Lowest level of a double bend of a quantum well with 200 meV barriers

In this cross-section the outer rectangles reach to infinity. The inner columns are 8, 8 and 6 nm wide, and the inner row is 8 nm high.

  1   [2]   3    4    5
  6   [7]  [8]  [9]  10
 11   12   13  [14]  15

Brackets mark the well material, with V = 0 and effective mass m = 0.1. Elsewhere V = 200 meV and m = 0.1. Bound the lowest level E of −∇·c∇ + V in the plane, where c = (38.1/m) meV·nm², and its binding energy below the continuum of the quantum wells. Then bound the probabilities of some well-occupied rectangles.

Bounds, including those on the binding energy and probabilities, are rounded outwards (lower ones down, upper ones up). Gaps, binding energies and the probabilities' ranges come from the printed bounds.

In meV and nm, c = 381.0 throughout. Motion along any one column or row costs at least that line's one-dimensional lowest level ε.

line | well widths | ε ≥
column 1, 6, 11 | no well | 200
column 2, 7, 12 | unbounded | 0
column 3, 8, 13 | 8 nm | 32
column 4, 9, 14 | unbounded | 0
column 5, 10, 15 | no well | 200
row 1, 2, 3, 4, 5 | 8 nm | 32
row 6, 7, 8, 9, 10 | 22 nm | 6.1
row 11, 12, 13, 14, 15 | 6 nm | 47.6

The outermost lines put the continuum's edge between 32.0016 and 32.0017. With ε as the potential along the other axis, and c throughout, the adiabatic bound is E ≥ 19.9 by columns and 21.4 by rows. Hard walls around an 8 nm strip give E ≤ 381.0×π²/64 ≤ 58.8, too high to show binding.

Hersch's method gives each shared border its own number p, and adds p∫ψ² over that border to the energy on one side and −p∫ψ² on the other, which changes nothing in total. Each rectangle then separates into intervals with these Robin coefficients at their ends (c∂ψ/∂n + pψ = 0), and E is at least the lowest rectangle's level. The table gives each interval's two coefficients and its ground state, with rounded constants and coordinates measured within the rectangle, and adds up the exact levels, each rounded down.

rectangle | x ends: ground state | y ends: ground state | level ≥
1 | (open, −255): exp(0.669x) | (−10, open): exp(−0.0262y) | 200 − 170.7 − 0.3 = 29.0
2 | (255, 190): sin(0.279x + 0.40) | (−25, open): exp(−0.0656y) | 29.7 − 1.7 = 28.0
3 | (−190, −105): cosh(0.500(8−x) − 0.62) | (−170, open): exp(−0.446y) | 200 − 95.2 − 75.9 = 28.9
4 | (105, 205): sin(0.301(6−x) + 0.51) | (−280, open): exp(−0.735y) | 200 + 34.4 − 205.8 = 28.6
5 | (−205, open): exp(−0.538x) | (−150, open): exp(−0.394y) | 200 − 110.4 − 59.1 = 30.5
6 | (open, −260): exp(0.682x) | (170, 10): sin(0.170y + 0.36) | 200 − 177.5 + 11.0 = 33.5
7 | (260, 15): sin(0.188x + 0.27) | (265, 25): sin(0.201y + 0.28) | 13.5 + 15.3 = 28.8
8 | (−15, 25): sin(0.0255(8−x) + 0.37) | (230, 170): sin(0.272y + 0.42) | 0.2 + 28.0 = 28.2
9 | (−25, 265): sin(0.159(6−x) + 0.22) | (55, 280): sin(0.229(8−y) + 0.30) | 9.6 + 19.9 = 29.5
10 | (−265, open): exp(−0.696x) | (30, 150): sin(0.190(8−y) + 0.45) | 200 − 184.4 + 13.6 = 29.2
11 | (open, −190): exp(0.499x) | (open, −170): exp(0.446y) | 200 − 94.8 − 75.9 = 29.3
12 | (190, 45): sin(0.210x + 0.40) | (open, −265): exp(0.696y) | 200 + 16.8 − 184.4 = 32.4
13 | (−45, −105): cosh(0.289x − 0.43) | (open, −230): exp(0.604y) | 200 − 31.8 − 138.9 = 29.3
14 | (105, 250): sin(0.310(6−x) + 0.44) | (open, −55): exp(0.144y) | 36.5 − 8.0 = 28.5
15 | (−250, open): exp(−0.656x) | (open, −30): exp(0.0787y) | 200 − 164.1 − 2.4 = 33.5

Hence E ≥ 28.0, set by rectangle 2. Subdividing tightens this. Each row below uses the optimal p on its grid for the lower bound, and Rayleigh–Ritz with piecewise biquadratic functions for the upper one. Those end in exponential tails.

parts per inner side | per open side | numbers p | lower | upper | gap/binding | time
1 | 1 | 22 | 28.53 | 33.80 | 286% | 6 ms
2 | 2 | 104 | 29.69 | 30.56 | 47% | 10 ms
4 | 4 | 448 | 30.02 | 30.18 | 8.7% | 40 ms
8 | 8 | 1856 | 30.123 | 30.161 | 2.1% | 0.2 s
16 | 17 | 8068 | 30.1502 | 30.1595 | 0.50% | 1.7 s

It binds by 1.8421 to 1.8515 meV (the table divides by the first), where the adiabatic bound allows 10.7 and the certificate 4.1.

Add a potential ±v where the ground state has probability P. As a trial state it gives E(±v) ≤ E ± vP, so with E ≤ 30.1595, Hersch's lower bounds on E(+v) and E(−v) confine P.

place | v | E(+v) ≥ | E(−v) ≥ | proved range of P | best trial state
2 | 1 | 30.4510 | 29.7428 | 29.1% to 41.7% | 35.3%
7 | 1 | 30.4203 | 29.8100 | 26.0% to 35.0% | 30.5%
8 | 2 | 30.5684 | 29.6040 | 20.4% to 27.8% | 24.0%
9 | 2 | 30.2160 | 30.0142 | 2.8% to 7.3% | 5.0%
the barrier | 5 | 30.3201 | 29.9212 | 3.2% to 4.8% | 4.0%